# Completing a square for each off-diagonal term: 4 electrons in 4 orbitals of the guanidinium ion with its N1–C–N4–H9 dihedral at 50°

The guanidinium ion (CH₆N₃⁺, SMILES NC(N)=[NH2+], with its heavy atoms numbered from the left), turned about its C–N4 bond so that the dihedral N1–C–N4–H9 is 50° (from 0°). Bond lengths in Å: N1–C, C–N3, C–N4 1.33. We keep 4 electrons in 4 localized RHF/6-31G orbitals, and freeze the other 28. Filled in the mean field: 1 = σ(C–N4), 2 = π(N1–C). Empty: 3 = π*(N1–C–N3), 4 = σ*(C–N4). Only the repulsion integrals that round to at least 30 millihartree in size are kept, and the mean field of the others is included in h.

H = Σ h_pq E_pq + ½ Σ (pq|rs) (E_pq E_rs − δ_qr E_ps), where E_pq = a†_p↑ a_q↑ + a†_p↓ a_q↓. It is defined by these rounded integrals, in units of 10 millihartree, with h_pq = h_qp and (pq|rs) = (qp|rs) = (rs|pq). Any others are zero.
h11 = −265, h22 = −190, h33 = −162, h44 = −137, h14 = −6, h23 = 5
(11|11) = 80, (11|22) = 31, (11|33) = 47, (11|44) = 72, (22|22) = 59, (22|33) = 40, (22|44) = 32, (33|33) = 51, (33|44) = 49, (44|44) = 71
(14|14) = 17, (23|23) = 8, (34|34) = 3
(11|14) = −4, (11|23) = −7, (22|14) = 5, (22|23) = 10, (33|14) = 8, (33|23) = −5, (44|14) = −3, (44|23) = −7

Proved bounds are rounded outwards, the gaps between them come from the printed numbers, and a number after “at most” is rounded up. Means, estimates and other approximate numbers below are rounded one at a time, so a list of them can miss its exact total in the last digit, and one that shows as zero may just be small. The bounds and gains that are used to compare choices come from unrounded coefficients, so a proof with rounded ones can differ from them. Choices that are combined are tuned again together, so their gains do not simply add.

The aim is to bound the lowest energy E with two up and two down electrons from below, by using the Cauchy–Schwarz inequality to trade every term that moves electrons for terms that only count them.

## A trial state

H is small enough to diagonalize numerically, so we use the ground state and its energy to choose a short trial state, allowing up to nine configurations and 30 determinants in all. For an upper bound, mix these configurations, where |2↑↓0⟩ means a†_1↑ a†_1↓ a†_2↑ a†_3↓ acting on the vacuum, and so on:
φ1 = |2200⟩
φ2 = |0202⟩
φ3 = |2020⟩
φ4 = |2↑↓0⟩ − |2↓↑0⟩
The determinant |2200⟩ has the energy −2·265 − 2·190 + 80 + 59 + 4·31 = −647. By the Slater–Condon rules, the lower triangle of ⟨φi|H + 647|φj⟩ is
φ1: 0
φ2: 17, 251
φ3: 8, 0, 112
φ4: 2, 0, −28, 98
Take ψ = 100 φ1 − 7 φ2 − 8 φ3 − 4 φ4. Then ⟨ψ|H + 647|ψ⟩ = −18957 and ⟨ψ|ψ⟩ = 10145, so E ≤ −647 − 18957/10145 ≤ −648.86.

## The terms to pay for

Write a1 = a_1↑ and b1 = a_1↓, x1 = a1†a1 and y1 = b1†b1 for their occupations, x1′ = 1 − x1, and so on. Let D be the part of H that is diagonal in these occupations. The ground state can be taken even or odd under reversing all spins. Then a term and its mirror image have the same mean, so we add their coefficients, and we average over each determinant and its mirror image. Measured from −647, D has the values
|2200⟩ 0, |2↑↓0⟩ 41, |↑2↓0⟩ 80, |2↑0↓⟩ 91, |2020⟩ 112, |↑↓20⟩ 116, |↑20↓⟩ 122, |↑↓↓↑⟩ 139, |↑↑↓↓⟩ 161, |↑↓↑↓⟩ 164, |20↑↓⟩ 168, |0220⟩ 197, |↑↓02⟩ 211, |02↑↓⟩ 212, |↑02↓⟩ 233, |0↑2↓⟩ 246, |2002⟩ 248, |0202⟩ 251, |↑0↓2⟩ 286, |0↑↓2⟩ 291, |0022⟩ 361

The amplitude of a single hop can depend on the other occupations. Wherever the hop can act, we can rewrite it by using x + x′ = 1 and the fixed numbers of electrons: the x add up to 2 and the y add up to 2. We choose the form whose pieces will be cheapest, which usually means factors that are rarely 1 in ψ:
a3†a2: 10 − 14 x1 − 14 y1 + 20 y2 − 10 y3 − 14 x4 − 14 y4 becomes 4 y1′ − 28 y2′ + 2 y2 − 4 y4
a4†a1: −12 − 8 y1 + 10 x2 + 10 y2 + 16 x3 + 16 y3 − 6 y4 becomes 18 y1′ + 6 x2′ + 6 y3 − 16 y4

The rest of H is then Σ t (X + X†), with these terms.

| term | X | t | 2t ⟨X⟩ in ψ |
| --- | --- | --- | --- |
| 1 | a1†b4†b1a4 | 17 | 0.00 |
| 2 | a2†b3†b2a3 | 8 | 0.03 |
| 3 | a3†b3†b2a2 | 8 | −1.26 |
| 4 | a3†b4†b3a4 | 3 | 0.00 |
| 5 | a4†b4†b1a1 | 17 | −2.35 |
| 6 | a4†b4†b3a3 | 3 | 0.00 |
| 7 | y1′a3†a2 | 4 | 0.00 |
| 8 | y2a3†a2 | 2 | −0.16 |
| 9 | y2′a3†a2 | −28 | −0.18 |
| 10 | y4a3†a2 | −4 | 0.00 |
| 11 | y1′a4†a1 | 18 | 0.00 |
| 12 | x2′a4†a1 | 6 | 0.00 |
| 13 | y3a4†a1 | 6 | 0.00 |
| 14 | y4a4†a1 | −16 | 0.00 |

## Choosing how to factor each term

If X = ±A†B, and α and β are positive with αβ ≥ t², then
α A†A + β B†B + t (X + X†) = (αA ± tB)†(αA ± tB)/α + (β − t²/α) B†B ≥ 0.
So the term can be traded for −α A†A − β B†B, which is diagonal. In a state where these two have the means p and q, the best ratio is α/β = q/p, and the trade costs 2|t| √(pq). We want the factoring with the smallest pq, among those with at most two fermion operators in each factor. To estimate p and q, use ψ, adding 0.001 to the probability of every determinant, without normalizing again, so that none is free.

Term 1, a1†b4†b1a4:
(b4a1)†(b1a4): ⟨x1y4⟩ ≈ 0.009 and ⟨x4y1⟩ ≈ 0.009, which costs about 0.31
−(b1†a1)†(b4†a4): ⟨x1y1′⟩ ≈ 0.009 and ⟨x4y4′⟩ ≈ 0.009, which costs about 0.31
(a4†a1)†(b4†b1): ⟨x1x4′⟩ ≈ 1.007 and ⟨y1y4′⟩ ≈ 1.007, which costs about 34.24
(b1†b4)†(a1†a4): ⟨y1′y4⟩ ≈ 0.0168 and ⟨x1′x4⟩ ≈ 0.0168, which costs about 0.57
−(a4†b4)†(a1†b1): ⟨x4′y4⟩ ≈ 0.009 and ⟨x1′y1⟩ ≈ 0.009, which costs about 0.31
(a4†b1†)†(a1†b4†): ⟨x4′y1′⟩ ≈ 0.009 and ⟨x1′y4′⟩ ≈ 0.009, which costs about 0.31
Take (b4a1)†(b1a4).

Term 5, a4†b4†b1a1:
(b4a4)†(b1a1): ⟨x4y4⟩ ≈ 0.01383 and ⟨x1y1⟩ ≈ 1.00417, which costs about 4.01
−(b1†a4)†(b4†a1): ⟨x4y1′⟩ ≈ 0.01383 and ⟨x1y4′⟩ ≈ 1.00417, which costs about 4.01
(a1†a4)†(b4†b1): ⟨x1′x4⟩ ≈ 0.01683 and ⟨y1y4′⟩ ≈ 1.00717, which costs about 4.43
(b1†b4)†(a4†a1): ⟨y1′y4⟩ ≈ 0.01683 and ⟨x1x4′⟩ ≈ 1.00717, which costs about 4.43
−(a1†b4)†(a4†b1): ⟨x1′y4⟩ ≈ 0.01383 and ⟨x4′y1⟩ ≈ 1.00417, which costs about 4.01
(a1†b1†)†(a4†b4†): ⟨x1′y1′⟩ ≈ 0.01383 and ⟨x4′y4′⟩ ≈ 1.00417, which costs about 4.01
Take (b4a4)†(b1a1).

Term 8, y2a3†a2:
(b2a3)†(b2a2): ⟨x3y2⟩ ≈ 0.0106 and ⟨x2y2⟩ ≈ 0.9995, which costs about 0.41
−(a2†b2)†(a3†b2): ⟨x2′y2⟩ ≈ 0.0106 and ⟨x3′y2⟩ ≈ 0.9995, which costs about 0.41
(y2)†(a3†a2): ⟨y2⟩ ≈ 1.010 and ⟨x2x3′⟩ ≈ 1.004, which costs about 4.03
(a2†a3)†(y2): ⟨x2′x3⟩ ≈ 0.020 and ⟨y2⟩ ≈ 1.010, which costs about 0.57
Take (b2a3)†(b2a2).

Term 9, y2′a3†a2:
(b2†a3)†(b2†a2): ⟨x3y2′⟩ ≈ 0.0153 and ⟨x2y2′⟩ ≈ 0.0106, which costs about 0.71
−(a2†b2†)†(a3†b2†): ⟨x2′y2′⟩ ≈ 0.0153 and ⟨x3′y2′⟩ ≈ 0.0106, which costs about 0.71
(y2′)†(a3†a2): ⟨y2′⟩ ≈ 0.0259 and ⟨x2x3′⟩ ≈ 1.0041, which costs about 9.03
(a2†a3)†(y2′): ⟨x2′x3⟩ ≈ 0.0199 and ⟨y2′⟩ ≈ 0.0259, which costs about 1.27
Take (b2†a3)†(b2†a2).

## Balancing the squares

Factor the other terms by the same rule. The bound will be the lowest value of what is left of D, so no determinant may be lowered too far. Each proof is tuned with a small margin for rounding and a slight preference for small α and β, which can lower its bound a little. With the ratios that suit ψ, |↑↓20⟩ would be left at about −15.5. Shifting the ratios numerically, to make the lowest value as high as possible, gives these.

| term | t | X | α A†A | β B†B | slack in ψ |
| --- | --- | --- | --- | --- | --- |
| 1 | 17 | (b4a1)†(b1a4) | 17 x1y4 | 17 x4y1 | 0.00 |
| 2 | 8 | (b3a2)†(b2a3) | 8 x2y3 | 8 x3y2 | 0.05 |
| 3 | 8 | (b3a3)†(b2a2) | 60.6 x3y3 | 1.06 x2y2 | 0.17 |
| 4 | 3 | (b4a3)†(b3a4) | 3 x3y4 | 3 x4y3 | 0.00 |
| 5 | 17 | (b4a4)†(b1a1) | 140 x4y4 | 2.07 x1y1 | 0.39 |
| 6 | 3 | (b4a4)†(b3a3) | 3.27 x4y4 | 2.76 x3y3 | 0.03 |
| 7 | 4 | (b1†a3)†(b1†a2) | 0.44 x3y1′ | 37 x2y1′ | 0.18 |
| 8 | 2 | (b2a3)†(b2a2) | 21 x3y2 | 0.2 x2y2 | 0.07 |
| 9 | −28 | (b2†a3)†(b2†a2) | 37.2 x3y2′ | 21.08 x2y2′ | 0.09 |
| 10 | −4 | (b4a3)†(b4a2) | 17.5 x3y4 | 0.92 x2y4 | 0.00 |
| 11 | 18 | (b1†a4)†(b1†a1) | 26 x4y1′ | 12.47 x1y1′ | 0.13 |
| 12 | 6 | (a1†a2†)†(a2†a4†) | 28.7 x1′x2′ | 1.26 x2′x4′ | 0.01 |
| 13 | 6 | (b3a4)†(b3a1) | 28.7 x4y3 | 1.26 x1y3 | 0.01 |
| 14 | −16 | (b4a4)†(b4a1) | 11.28 x4y4 | 22.7 x1y4 | 0.05 |

What is left of D is
|2200⟩ −3.33, |2↑↓0⟩ 8.63, |↑2↓0⟩ 34.875, |2↑0↓⟩ 49.58, |2020⟩ 6.85, |↑↓20⟩ −2.715, |↑20↓⟩ 67.195, |↑↓↓↑⟩ 63.435, |↑↑↓↓⟩ 63.435, |↑↓↑↓⟩ 73.425, |20↑↓⟩ 91.62, |0220⟩ 57.94, |↑↓02⟩ −2.135, |02↑↓⟩ 115.46, |↑02↓⟩ 55.925, |0↑2↓⟩ 62.15, |2002⟩ 34.68, |0202⟩ 31.27, |↑0↓2⟩ 24.185, |0↑↓2⟩ 21.78, |0022⟩ −1.45
Its lowest value gives E ≥ −647 − 3.33 = −650.33. That is at most 1.47 below the upper bound. The slacks in the table account for 1.18, and determinants that are left above the lowest for 0.27. Rounding accounts for the remaining 0.02.

## Looking for better squares

No ratios can do much better with these squares, because they can't rule out a mixture of determinants with about these probabilities, each including its mirror image, in which the terms lower the energy by as much as the squares allow:
|2200⟩ 0.970, |↑↓20⟩ 0.016, |↑↓02⟩ 0.014, |0202⟩ 0.000027, |0022⟩ 0.00035
These are rounded, and any under 0.000001 are left out, so they may not add up to exactly 1.

A new square can help only if it rules that mixture out.
- Another factoring can help only if its pq is smaller for the mixture.
- Putting 1 = a†a + aa† between A† and B, for any spin orbital, gives factors with one more fermion operator, which lower fewer determinants.
- A square of two products lets its term lower the energy, whatever its sign in ψ. If the term doesn't really lower the energy, add a third product that cancels the other two on ψ. Its cross terms change other terms' coefficients.

For each term, we scan all the other factorings, and all the ways to insert 1 just once in its present factoring, to find which cost least for the mixture. We also scan the terms' factors for a third product that cancels well. The candidates are the most promising few of each kind, judged by their costs and by the terms' signs in ψ.

With the best unrounded ratios, the squares so far give about −650.28. Here are the candidates that the scan picks, with costs from the unrounded probabilities, and each with the rise from that when all the ratios are balanced again (computed, not proved).
1. Square b3a2 + b2a3 + 0.08 b2a2 for term 2. That term's full cost for the mixture is 0.13, and it contributes 0.03 in ψ. Rise: 0.17.
2. Factor some of term 3 as (a2†b2†)†(a3†b3†). Its cost for the mixture goes from 2.04 to 0.30. Rise: 0.28.
3. Insert x1 + x1′ in term 3, for (b3a3a1)†(b2a2a1) + (a1†b3a3)†(a1†b2a2). Its cost for the mixture goes from 2.04 to 1.43. Rise: 0.31.
4. Factor some of term 5 as (a1†b1†)†(a4†b4†). Its cost for the mixture goes from 3.97 to 0.66. Rise: 0.61.
5. Insert x2 + x2′ in term 5, for −(b4a4a2)†(b1a2a1) + (a2†b4a4)†(a2†b1a1). Its cost for the mixture goes from 3.97 to 2.77. Rise: 0.70.
6. Insert x2 + x2′ in term 9, for −(a2†b2†a3)†(x2b2†). Its cost for the mixture goes from 0.63 to 0.13. Rise: 0.23.
7. Square b2†a3 − b2†a2 − 0.04 b3†a2 for term 9. That term's full cost for the mixture is 0.63, and it contributes −0.18 in ψ. Rise: 0.01.
We add them in turn, largest rise first, and keep up to four that each gain more than 0.03 plus 6% of the gap to the upper bound, both alone and on top of those already kept. If together they close less than 15% of that gap, we keep none.
Take candidates 3 and 5, for a bound of about −649.24. The other large rises overlap with these.

What can't be ruled out now is a mixture of determinants with about these probabilities, each including its mirror image, in which the terms lower the energy by as much as the squares allow:
|2200⟩ 0.974, |2↑↓0⟩ 0.0077, |2020⟩ 0.0087, |↑↓20⟩ 0.0019, |↑↓02⟩ 0.0038, |0202⟩ 0.0037, |0↑↓2⟩ 0.00018
These are rounded, and any under 0.000001 are left out, so they may not add up to exactly 1.

With the best unrounded ratios, the squares so far give about −649.24. Here are the candidates that the scan picks, with costs from the unrounded probabilities, and each with the rise from that when all the ratios are balanced again (computed, not proved).
1. Insert x2 + x2′ in term 1, for −(b4a2a1)†(b1a4a2) + (a2†b4a1)†(a2†b1a4). Its cost for the mixture goes from 0.06 to 0.00. Rise: 0.03.
2. Square b3a2 + b2a3 + 0.08 b2a2 for term 2. That term's full cost for the mixture is 0.08, and it contributes 0.03 in ψ. Rise: 0.10.
3. Factor some of term 5 as (a1†b1†)†(a4†b4†). Its cost for the mixture goes from 2.71 to 2.12. Rise: 0.06.
4. Insert x4 + x4′ in term 9, for (b2†a4a3)†(b2†a4a2) + (a4†b2†a3)†(a4†b2†a2). Its cost for the mixture goes from 0.45 to 0.38. Rise: 0.03.
5. Square b2†a3 − b2†a2 − 0.04 b3†a2 for term 9. That term's full cost for the mixture is 0.45, and it contributes −0.18 in ψ. Rise: 0.01.
6. Factor some of term 14 as −(a1†b4)†(a4†b4). Its cost for the mixture goes from 0.12 to 0.00. Rise: 0.07.
7. Insert x4 + x4′ in term 14, for −(x4b4)†(a4†b4a1). Its cost for the mixture goes from 0.12 to 0.00. Rise: 0.06.
Take candidates 2 and 6, for a bound of about −649.08.

We allow only two rounds, so we stop here.

## The improved proof

With |A|² = A†A, subtract
8|b3a2 + b2a3 + 0.08 b2a2|², which takes 8 x2y3 + 8 x3y2 + 0.0512 x2y2 from D
That leaves t = 0 for term 2 and t = 0.72 for term 8.

| term | t | X | α A†A | β B†B | slack in ψ |
| --- | --- | --- | --- | --- | --- |
| 1 | 17 | (b4a1)†(b1a4) | 17 x1y4 | 17 x4y1 | 0.00 |
| 3 | 8 | (b3a3a1)†(b2a2a1) | 89 x1x3y3 | 0.72 x1x2y2 | 0.01 |
| 3 | 8 | (a1†b3a3)†(a1†b2a2) | 12.1 x1′x3y3 | 5.29 x1′x2y2 | 0.03 |
| 4 | 3 | (b4a3)†(b3a4) | 3 x3y4 | 3 x4y3 | 0.00 |
| 5 | 17 | −(b4a4a2)†(b1a2a1) | 224 x2x4y4 | 1.3 x1x2y1 | 0.02 |
| 5 | 17 | (a2†b4a4)†(a2†b1a1) | 67.9 x2′x4y4 | 4.26 x1x2′y1 | 0.03 |
| 6 | 3 | (b4a4)†(b3a3) | 3.92 x4y4 | 2.3 x3y3 | 0.03 |
| 7 | 4 | (b1†a3)†(b1†a2) | 6.08 x3y1′ | 2.64 x2y1′ | 0.01 |
| 8 | 0.72 | (b2a3)†(b2a2) | 14 x3y2 | 0.04 x2y2 | 0.00 |
| 9 | −28 | (b2†a3)†(b2†a2) | 16.3 x3y2′ | 48.1 x2y2′ | 0.00 |
| 10 | −4 | (b4a3)†(b4a2) | 25 x3y4 | 0.64 x2y4 | 0.00 |
| 11 | 18 | (b1†a4)†(b1†a1) | 12.23 x4y1′ | 26.5 x1y1′ | 0.06 |
| 12 | 6 | (a1†a2†)†(a2†a4†) | 53 x1′x2′ | 0.68 x2′x4′ | 0.01 |
| 13 | 6 | (b3a4)†(b3a1) | 45 x4y3 | 0.8 x1y3 | 0.01 |
| 14 | −16 | −(a1†b4)†(a4†b4) | 2.64 x1′y4 | 97.2 x4′y4 | 0.01 |

What is left of D is
|2200⟩ −2.1112, |2↑↓0⟩ −1.57, |↑2↓0⟩ 46.9338, |2↑0↓⟩ −1.75, |2020⟩ −1.34, |↑↓20⟩ −1.08, |↑20↓⟩ 38.4138, |↑↓↓↑⟩ −1.205, |↑↑↓↓⟩ 14.56, |↑↓↑↓⟩ 4.72, |20↑↓⟩ 51.25, |0220⟩ 138.4988, |↑↓02⟩ −0.925, |02↑↓⟩ 91.5838, |↑02↓⟩ 16.72, |0↑2↓⟩ 56.145, |2002⟩ 137.92, |0202⟩ −0.4512, |↑0↓2⟩ 103.445, |0↑↓2⟩ 18.03, |0022⟩ 108.53
Its lowest value gives E ≥ −647 − 2.1112 = −649.1112. That is at most 0.26 below the upper bound. The slacks in the table account for 0.22, the squares of three products for 0.00, and determinants that are left above the lowest for 0.01. Rounding accounts for the remaining 0.03.

## Result

So, rounding outwards, −649.12 ≤ E ≤ −648.86 is proved for this Hamiltonian. The window is 0.26 wide (about 2.6 millihartree), against the 1.86 by which the upper bound lies below the lowest determinant. Diagonalizing in floating point gives E ≈ −648.89, which isn't part of the proof.